Lower bounds from spin-reflection positivity for an octahedron in the attractive Hubbard model

The six sites have one orbital each, and the 12 bonds are 1–2–3–4–5, 1–4, 1–5, 1–6, 2–5, 2–6, 3–5, 3–6 and 4–6. The Hamiltonian is H = −t Σ hᵢⱼ + U Σ nᵢ↑nᵢ↓, where hᵢⱼ = Σσ (c†ᵢσ cⱼσ + h.c.) hops along a bond. Here t = −1 and U = −4, so energies are in units of |t|.

E(N) is the lowest energy of this finite lattice model with N electrons. We certify E(4) and its even neighbours.

Bounds are rounded outwards (lower ones down, upper ones up), unless marked ≈. Differences and percentages come from the printed numbers.

Every multiplet of 4 electrons has a state with two of each spin. Its amplitudes form a 15×15 matrix W, indexed by the up and down occupations a and b. H acts as L(W) = TW + WT + D∘W, where T is the one-body operator for two spinless fermions, ∘ multiplies entries and D(a, b) = −4a·b. So D is minus a Gram matrix.

Replacing a Hermitian W by |W| can't raise that term and changes no other, so some lowest state has W₀ ⪰ 0 (Lieb). If W ≻ 0 and L(W) ⪰ eW, then E(4) tr(W₀W) = tr(W₀L(W)) ≥ e tr(W₀W). This matrix form of Barta's bound needs only 15×15 factorizations for 225 amplitudes. The one-electron levels are −2 (twice), 0 (three times) and 4. W = 1 has L(W) = 2T − 8, so the lowest two give e ≈ 2×(−4.000) − 8 = −16.000. The best determinant found gives −10.87787 and a converged Lanczos vector −12.09285. Errors below are measured from the latter, as shares of the correlation energy between the two, 1.21498.

The matrix exp(−βT) is a number-projected BCS state, and multiplying its entries by exp(−gD), a Gutzwiller factor, keeps it positive. With tr W² = 1 and δ = 10⁻⁷ added to the diagonal, the largest e and the Rayleigh quotient bracket E(4) (a dash is below −100):

β | g = 0 | g = 0.05 | g = 0.1 | g = 0.2 | g = 0.3
0.3 | [−13.09, −11.46] | [−13.5, −11.26] | [−13.8, −10.9] | [−14.3, −10.2] | [−14.8, −9.6]
0.5 | [−37, −11.75] | [−12.59, −11.76] | [−12.91, −11.59] | [−13.6, −10.9] | [−14.2, −10.2]
0.7 | [–, −11.74] | [−17.1, −11.92] | [−12.39, −11.89] | [−13.08, −11.36] | [−13.8, −10.5]
1.5 | [–, −11.0] | [−26, −11.53] | [−18.2, −11.86] | [−12.74, −11.90] | [−12.91, −11.34]
3 | [–, −10.6] | [−43, −11.24] | [−24, −11.65] | [−20.6, −11.91] | [−23, −11.50]
10 | [–, −10.6] | [–, −11.22] | [–, −11.64] | [–, −11.90] | [–, −11.50]

The best lower bound here, at β = 0.7 and g = 0.1, errs by 24%, and the best upper bound, at β = 0.7 and g = 0.05, by 14%. The latter state's own lower bound is worse than that of W = 1. Lanczos vectors grown from W = 1 needn't be positive, so δ is tuned for their lower bounds.

steps | least eigenvalue of W | δ | E(4) ≥ | error | E(4) ≤ | error
4 | 0.03 | 0.1 | −12.58 | 40% | −11.890 | 17%

After 7 Lanczos steps, W's eigenvalues begin 0.849, 0.276, 0.276, 0.276 and 0.082. With δ = 10⁻⁷ it proves −12.09287 ≤ E(4) ≤ −12.09285, in <0.01 s. Other sectors go the same way.

N | size of W | free electrons | E(N) ≥ | E(N) ≤ | E(N) − E(N − 2)
2 | 6 | −4.000 | −6.1284 | −6.1283 | –
4 | 15 | −8.000 | −12.0929 | −12.0928 | [−5.9646, −5.9644]
6 | 20 | −8.000 | −16.6468 | −16.6467 | [−4.5540, −4.5538]
8 | 15 | −8.000 | −20.9951 | −20.9950 | [−4.3484, −4.3482]

So at N = 4 the next pair costs 1.4104 to 1.4108 more than the last, against 4.000 for free electrons.